Glauber dynamics of the Ising model with mixed couplings on the centred square lattice

Every site of the centred square lattice (each corner site has 4 axial bonds and 4 diagonal bonds; each centre site has 4 diagonal bonds) has a spin + or −. A configuration's weight has a factor 3/2 per axial bond with equal spins and 4/5 per diagonal bond with equal spins. At rate 1 each site is redrawn given the rest. Bound the generator's least nonzero decay rate Δ, for all large periodic systems whose sides are multiples of 6 cells.

All bounds and ranges are rounded outwards (lower limits down, upper ones up). The percentage width comes from the printed bounds.

Dobrushin's bound. A one-site difference between two coupled copies heals at rate 1. It spreads to a neighbour no faster than its influence, the total variation by which it changes that neighbour's law. So Δ ≥ 1 − Σ influence. Throughout, outside neighbours are treated as independent, even if shared or adjacent, which only adds cases. A site's law, as one neighbour (the partner) changes, with one row for each value of its odds:
other neighbours | odds +:− without the partner | P(+) if the partner is +, − | influence (decimals rounded up)
corner site, axial bond (largest only):
axial +++, diagonal ++++ | 864:625 | 1296/1921, 576/1201 | 0.1951
axial ++−, diagonal +++− | 24:25 | 36/61, 16/41 | 500/2501
axial ++−, diagonal ++−− | 3:2 | 9/13, 1/2 | 5/26
axial +−−, diagonal +−−− | 25:24 | 25/41, 25/61 | 500/2501
axial −−−, diagonal −−−− | 625:864 | 625/1201, 625/1921 | 0.1951
corner site, diagonal bond (largest only):
axial +++−, diagonal +++ | 144:125 | 576/1201, 36/61 | 0.1106
axial +++−, diagonal ++− | 9:5 | 36/61, 9/13 | 81/793
axial ++−−, diagonal ++− | 4:5 | 16/41, 1/2 | 9/82
axial ++−−, diagonal +−− | 5:4 | 1/2, 25/41 | 9/82
axial +−−−, diagonal −−− | 125:144 | 25/61, 625/1201 | 0.1106
centre site, diagonal bond:
diagonal +++ | 64:125 | 256/881, 16/41 | 0.0997
diagonal ++− | 4:5 | 16/41, 1/2 | 9/82
diagonal +−− | 5:4 | 1/2, 25/41 | 9/82
diagonal −−− | 125:64 | 25/41, 625/881 | 0.0997
With the largest influences rounded up, weighting corner and centre sites 9:4 multiplies each term by the neighbour's weight over the site's, and 1 − max(4·1/5 + (16/9)·9/82, 9·0.1106) gives Δ ≥ 0.0046.

Pairs. Minus the generator is a sum H of projectors hₓ = 1 − (conditional average over site x), which commute unless adjacent, so H² ≥ H + Σ{h,h′} over bonds. Also {h,h′} ≥ −c(th + h′/t) for any t > 0, with c the two sites' maximal correlation given the rest. The largest distinct values:
bond | their odds without each other | joint weights | c²
axial | 864:625, 864:625 | [[746496,360000], [360000,390625]] | 0.0380
axial | 864:625, 24:25 | [[20736,14400], [10000,15625]] | 0.0390
axial | 24:25, 24:25 | [[576,400], [400,625]] | 200000²/(976·1025·976·1025) = 0.0400
axial | 24:25, 3:2 | [[36,16], [25,25]] | 500²/(52·50·61·41) = 0.0384
diagonal | 144:125, 64:125 | [[9216,22500], [10000,15625]] | 0.01102
diagonal | 144:125, 4:5 | [[576,900], [625,625]] | 202500²/(1476·1250·1201·1525) = 0.01214
diagonal | 9:5, 4:5 | [[144,225], [100,100]] | 8100²/(369·200·244·325) = 0.01121
diagonal | 4:5, 4:5 | [[16,25], [25,25]] | 225²/(41·50·41·50) = 81/6724
So c ≤ 1/5 on axial bonds and 0.1102 on diagonal bonds. Then weighting corner and centre sites 70:31 multiplies each term by the neighbour's weight over the site's, and 1 − max(4·1/5 + (62/35)·0.1102, (280/31)·0.1102) gives Δ ≥ 18/3875.

Clusters. A semidefinite program shares the products in H² among the bonds and the connected sets of k sites, so that each set's Σb{h,h′} + Σah is ≥ 0 for every boundary. Then Δ ≥ 1 − Σa, summed over the sets that contain a site.
k | shapes | boundary cases | Δ ≥ (each a constant) | Δ ≥ (each a depends on the neighbours) | unknowns in the latter | seconds
2 | 2 | 290 | 0.00514 | 0.0760 | 88 | 0.2
3 | 5 | 5908 | 0.0244 | 0.102 | 471 | 13
Without the positive products of non-neighbours, k = 3 gives 0.0991.

Upper bound. Δ ≤ ⟨H²⟩/⟨H⟩ for any test function. Take Σεₓuₓ, with u = 1, −1 on +, − and ε changing sign across diagonal bonds only, of size 2:1 on corner and centre sites. With dₓ = hₓuₓ, the ratio is 1 + 2Σ_bonds Re(ε*ε′)⟨dd′⟩/Σ_sites |ε|²⟨d²⟩. Each average lies between its extremes over all boundary conditions of a surrounding patch:
patch | ⟨d²⟩ corner | ⟨d²⟩ centre | ⟨dd′⟩ axial | ⟨dd′⟩ diagonal | Δ ≤
14 sites (0.1 s) | 0.625 to 0.818 | 0.894 to 0.942 | −0.144 to −0.09 | 0.0651 to 0.0876 | 0.412
20 sites (0.9 s) | 0.667 to 0.801 | 0.906 to 0.935 | −0.136 to −0.099 | 0.0698 to 0.0855 | 0.348
Per cell, the last is 1 + (−16·0.099 − 16·0.0698)/(4·0.801 + 0.935). So 0.102 ≤ Δ ≤ 0.348, a width of 71% of the upper bound.